Error bounds on the number of promoted electrons in phosphinine

Phosphinine, C₅H₅P, is the planar ring P–CH–CH–CH–CH–CH, numbered 1 to 6 in that order. The ring atoms lie on a circle in the yz plane, with z pointing from its centre to P1 and numbers increasing from +z towards +y, and outside bonds are radial. Its bonds, and their symmetric copies, are P1–C2 = 1.74, C2–C3 = 1.40, C3–C4 = 1.40 and C–H = 1.09 Å. Ĥ is the Coulomb Hamiltonian of 6 π electrons (44 more are frozen) in 6 orbitals: π₁² π₂² π₃² of Hartree–Fock (RHF) in cc-pVDZ, and the 3 virtual π combinations closest to the STO-3G space. Its rounded integrals define a finite-basis problem, not the continuum one. Energies are in mEh, with totals counted from E(RHF) = −532.973 Eh. The Fock levels are π₁ −491 (23% on C4), π₂ −358 (27% each on C2 and C6), π₃ −318 (39% on P1), π₄ 169 (44% on P1), π₅ 222 (27% each on C3 and C5) and π₆ 414 (26% on C4). Percentages are uncertified weights of orbitals on atoms and, below, of vectors in excitations i → a of the RHF determinant (only the largest are listed).

ψ is the lowest of 95 ¹A₁ states (in C₂v), and A is the number of promoted electrons, the total occupation of the orbitals that RHF leaves empty. Operators are projected on these states. Atomic orbitals are the valence STO-3G functions, projected on the active orbitals and Löwdin-orthogonalized. Enclose ⟨A⟩ in ψ from the means E, a and standard deviations σ, Δ of Ĥ, A in trial states φ: the normalized Møller–Plesset wavefunctions through a given order. A sharp floor under the second level may be used. Bounds are rounded outwards. Widths are taken from the printed bounds; other table entries, intermediate steps and diagnostics use unrounded values.

As an exception, ratios quoted in the text come from the printed numbers. Bounds on sin θ are rounded up, and the worst-case cos θ down.

The one-electron matrix of A has the rounded eigenvalues 0 (×3), 1 (×3). Filling the unrounded ones from either end with 3 pairs gives A₋ = 0 ≤ A ≤ A₊ = 6. The determinant is an eigenstate of A, with Δ = 0, and its σ² = 213² is 18% π₂ π₃ → π₄ π₅, 15% π₁ π₂ → π₅ π₆ and 13% π₂² → π₅². The second ¹A₁ level (42% π₃ → π₄), rounded down, is β = 261. A verified Cholesky factorization of Ĥ − β plus a rank-one term proves that only ψ lies below it (this step needs the whole matrix, and is not timed below).

Write ψ = φ cos θ + χ sin θ, with χ ⊥ φ. Any admixture of levels above β adds to the spread of φ's energy, so (Temple, Eckart) tan θ ≤ σ/(β − E), which for order 1 is 94.27/(261 + 48.7): at worst, sin θ = 0.2912 and cos θ = 0.9566. If B ⪰ 0 has mean b in φ, Cauchy–Schwarz gives ⟨B⟩ ≥ ⟨ψ|B|φ⟩²/b ≥ (b cos θ − Δ sin θ)²/b for a positive bracket (Weinhold). Here a = 0.060 and Δ = 0.3406. For B = A the bracket is 0.060×0.9566 − 0.3406×0.2912 = −0.042, which adds nothing to A₋. For B = 6 − A the bracket is 5.940×0.9566 − 0.3406×0.2912 = 5.583, so ⟨A⟩ ≤ 6 − 5.583²/5.940 ≈ 0.76.

The same steps for each trial state, with the milliseconds taken to find it, give:
φ | dimension | ms | E | σ | a | Δ | sin θ ≤ | lower | upper
RHF | 1 | <0.1 | 0.0 | 213 | 0.000 | 0 | 0.632 | A₋ | 2.40
order 1 | 31 | <0.1 | −48.7 | 94.3 | 0.060 | 0.341 | 0.292 | A₋ | 0.76
order 2 | 89 | 0.1 | −58.8 | 53.3 | 0.112 | 0.462 | 0.165 | 0.01 | 0.42
order 3 | 95 | 0.2 | −61.9 | 31.2 | 0.146 | 0.527 | 0.0961 | 0.06 | 0.31
order 4 | 95 | 0.2 | −63.0 | 17.9 | 0.168 | 0.565 | 0.0552 | 0.11 | 0.25
order 6 | 95 | 0.3 | −63.4 | 5.44 | 0.188 | 0.599 | 0.0168 | 0.168 | 0.210
order 8 | 95 | 0.3 | −63.4 | 1.42 | 0.194 | 0.608 | 0.00439 | 0.188 | 0.200

Every other configuration has A ≥ 1, so the RHF determinant has a weight of at least 0.800 in ψ. The width at order 8 is 6.2% of 0.195, the distance from RHF's 0 to the uncertified true 0.195.

Diagonalization (uncertified) gives E₀ = −63.42 and ⟨A⟩ = 0.1947, and locates the slack. For some of the trial states, the table compares the bound on sin θ that an exact E₀ would allow with the true value, and then shows what the error χ is made of and how much it changes ⟨A⟩:
φ | E − E₀ | Eckart's √((E − E₀)/(β − E₀)) | true sin θ | χ | cosine of χ and (A − a)φ | linear term, sin 2θ ⟨χ, Aφ⟩ | ⟨A⟩ − a
order 1 | 15 | 0.22 | 0.16 | 86% doubles | 0.73 | 0.079 | 0.13
order 2 | 4.6 | 0.12 | 0.092 | 79% doubles | 0.77 | 0.065 | 0.083
order 3 | 1.5 | 0.068 | 0.051 | 73% doubles | 0.80 | 0.043 | 0.049
order 4 | 0.45 | 0.038 | 0.028 | 67% doubles | 0.82 | 0.026 | 0.027
order 6 | 0.034 | 0.011 | 0.0071 | 53% doubles | 0.81 | 0.0068 | 0.0069

At order 2, the bound on sin θ is 1.8 times the truth: it allows for an error only 324 above E₀, while the root-mean-square excitation is 582.

With order 8's sin θ ≤ 0.00439, other observables are bounded too:
observable | range | RHF | a | Δ | lower | upper
electron repulsion, Σ1/r_ij over pairs of the 6 active electrons (in Eh) | [3.48, 5.31] | 3.8063 | 3.6895 | 0.191 | 3.6878 | 3.6913
C3–C4 π bond order, ½(u†v + v†u) summed over spin, for their atomic p_x orbitals u and v, averaged over its C₂v images | [−0.71, 0.71] | 0.6547 | 0.6189 | 0.234 | 0.6168 | 0.6210